The saturation field of a Heisenberg magnet on an infinite decorated chain of four sites per cell

Site i has spin sᵢ and spin vector Sᵢ (ħ = 1). H is the sum of h over all shifts of the site numbers by multiples of 4. When −BΣᵢ Sᵢᶻ is added, the fully polarized state is a ground state exactly when B ≥ B*. Enclose B* for
  (a) h = S₁·S₄ + S₂·S₄ + S₂·S₅ + S₂·S₇ + S₃·S₄ + S₄·S₅ + S₄·S₈, with all spins 1/2
  (b) h = 4S₁·S₄ + S₂·S₄ + 4S₂·S₅ + S₂·S₇ + S₃·S₄ + 2S₄·S₅ + 4S₄·S₈, with all spins 3/2
  (c) h = S₁·S₄ + S₂·S₄ + S₂·S₅ + S₂·S₇ + S₃·S₄ + S₄·S₅ + S₄·S₈, with all spins 1
  (d) h = 2S₁·S₄ + S₂·S₄ + 2S₂·S₅ + S₂·S₇ + 2S₃·S₄ + 2S₄·S₅ + S₄·S₈, with all spins 1

Bounds are rounded outwards (lower ones down, upper ones up). Percentages come from the rounded numbers as printed.

(a) Put nᵢ = sᵢ − Sᵢᶻ ≥ 0 and let J be the couplings. Counted from the polarized state, the energy is Σ Jnᵢnⱼ + Σ (B − Σⱼ Jsⱼ)nᵢ plus the transverse exchange. With |A|² = A†A, that exchange is the cross part of W/2, where
  W = (1/4)|4S₂⁺ + S₄⁺|² + (1/2)|S₂⁺ + 2S₅⁺|² + |S₂⁺ + S₇⁺|² + (1/4)|4S₃⁺ + S₄⁺|² + |S₄⁺ + S₅⁺ + S₈⁺|² + translates.
The rest of W is Σ κᵢSᵢ⁻Sᵢ⁺, and Sᵢ⁻Sᵢ⁺ = nᵢ(2sᵢ + 1 − nᵢ) ≤ 2sᵢnᵢ. Both W and Σ Jnᵢnⱼ are nonnegative and can be dropped. So no number of flips lowers the energy once B ≥ Σⱼ Jsⱼ + κᵢsᵢ at every site:
site | Σⱼ Jsⱼ | κᵢ | field
1 | 3/2 | 2 + 1 = 3 | 3
2 | 3/2 | 4 + 1/2 + 1 = 11/2 | 17/4
3 | 1 | 1 + 4 = 5 | 7/2
4 | 3 | 1/4 + 1/4 + 1 + 1 = 5/2 | 17/4
So B* ≤ 17/4.

One magnon, made by Σ uᵢSᵢ⁻, lowers the energy if B < Σ Jsᵢsⱼ(uᵢ − uⱼ)²/Σ sᵢuᵢ². With u = (0, −1, −1, 4), changing sign from cell to cell,
  B* ≥ [(1/2)·4² + (1/2)·5² + (1/4)·1² + (1/4)·2² + (1/4)·8²]/[1² + (1/2)·4²] = 151/36 ≥ 4.1944.

Hence 4.1944 ≤ B* ≤ 4.25, a gap of 1.3% of the lower bound.

(b) Now
  W = (1/2)|4S₁⁺ + S₄⁺|² + (1/4)|4S₂⁺ + S₄⁺|² + 4|S₂⁺ + S₅⁺|² + |S₂⁺ + S₇⁺|² + (1/4)|4S₃⁺ + S₄⁺|² + 2|S₄⁺ + S₈⁺|² + 2|S₄⁺ + S₅⁺ + S₈⁺|² + translates.
It is enough that B reach these fields:
site | Σⱼ Jsⱼ | κᵢ | field
1 | 15 | 8 + 4 + 2 = 14 | 36
2 | 9 | 4 + 4 + 1 = 9 | 45/2
3 | 3 | 1 + 4 = 5 | 21/2
4 | 24 | 1/2 + 1/4 + 1/4 + 2 + 2 + 2 + 2 = 9 | 75/2
So B* ≤ 75/2.

With u = (−1, −1, 0, 8), changing sign from cell to cell,
  B* ≥ [(45/4)·9² + 9·2² + (9/4)·1² + (9/4)·8² + (9/2)·7² + 9·16²]/[3·1² + (3/2)·8²] = 402/11 ≥ 36.5454.

Hence 36.5454 ≤ B* ≤ 37.5, a gap of 2.6% of the lower bound.

(c) Now
  W = (1/4)|4S₂⁺ + S₄⁺|² + (1/2)|S₂⁺ + 2S₅⁺|² + |S₂⁺ + S₇⁺|² + (1/4)|4S₃⁺ + S₄⁺|² + |S₄⁺ + S₅⁺ + S₈⁺|² + translates.
It is enough that B reach these fields:
site | Σⱼ Jsⱼ | κᵢ | field
1 | 3 | 2 + 1 = 3 | 6
2 | 3 | 4 + 1/2 + 1 = 11/2 | 17/2
3 | 2 | 1 + 4 = 5 | 7
4 | 6 | 1/4 + 1/4 + 1 + 1 = 5/2 | 17/2
So B* ≤ 17/2.

With u = (0, −1, −1, 5), changing sign from cell to cell,
  B* ≥ [2·5² + 2·6² + 1² + 2² + 10²]/[2·1² + 5²] = 227/27 ≥ 8.4074.

Hence 8.4074 ≤ B* ≤ 8.5, a gap of 1.1% of the lower bound.

(d) Now
  W = (1/4)|4S₂⁺ + S₄⁺|² + (5/4)|S₂⁺ + S₅⁺|² + (1/8)|3S₂⁺ + 2S₅⁺|² + (1/4)|S₂⁺ + S₇⁺|² + (1/8)|3S₂⁺ + 2S₇⁺|² + (1/2)|4S₃⁺ + S₄⁺|² + |S₄⁺ + 2S₅⁺ + S₈⁺|² + translates.
It is enough that B reach these fields:
site | Σⱼ Jsⱼ | κᵢ | field
1 | 6 | 5/4 + 1/2 + 4 = 23/4 | 47/4
2 | 4 | 4 + 5/4 + 9/8 + 1/4 + 9/8 = 31/4 | 47/4
3 | 3 | 1/4 + 1/2 + 8 = 35/4 | 47/4
4 | 9 | 1/4 + 1/2 + 1 + 1 = 11/4 | 47/4
So B* ≤ 47/4.

With u = (0, −1, −2, 7), changing sign from cell to cell,
  B* ≥ [4·7² + 8² + 2·1² + 3² + 2·9² + 14²]/[1² + 2² + 7²] = 629/54 ≥ 11.6481.

Hence 11.6481 ≤ B* ≤ 11.75, a gap of 0.87% of the lower bound.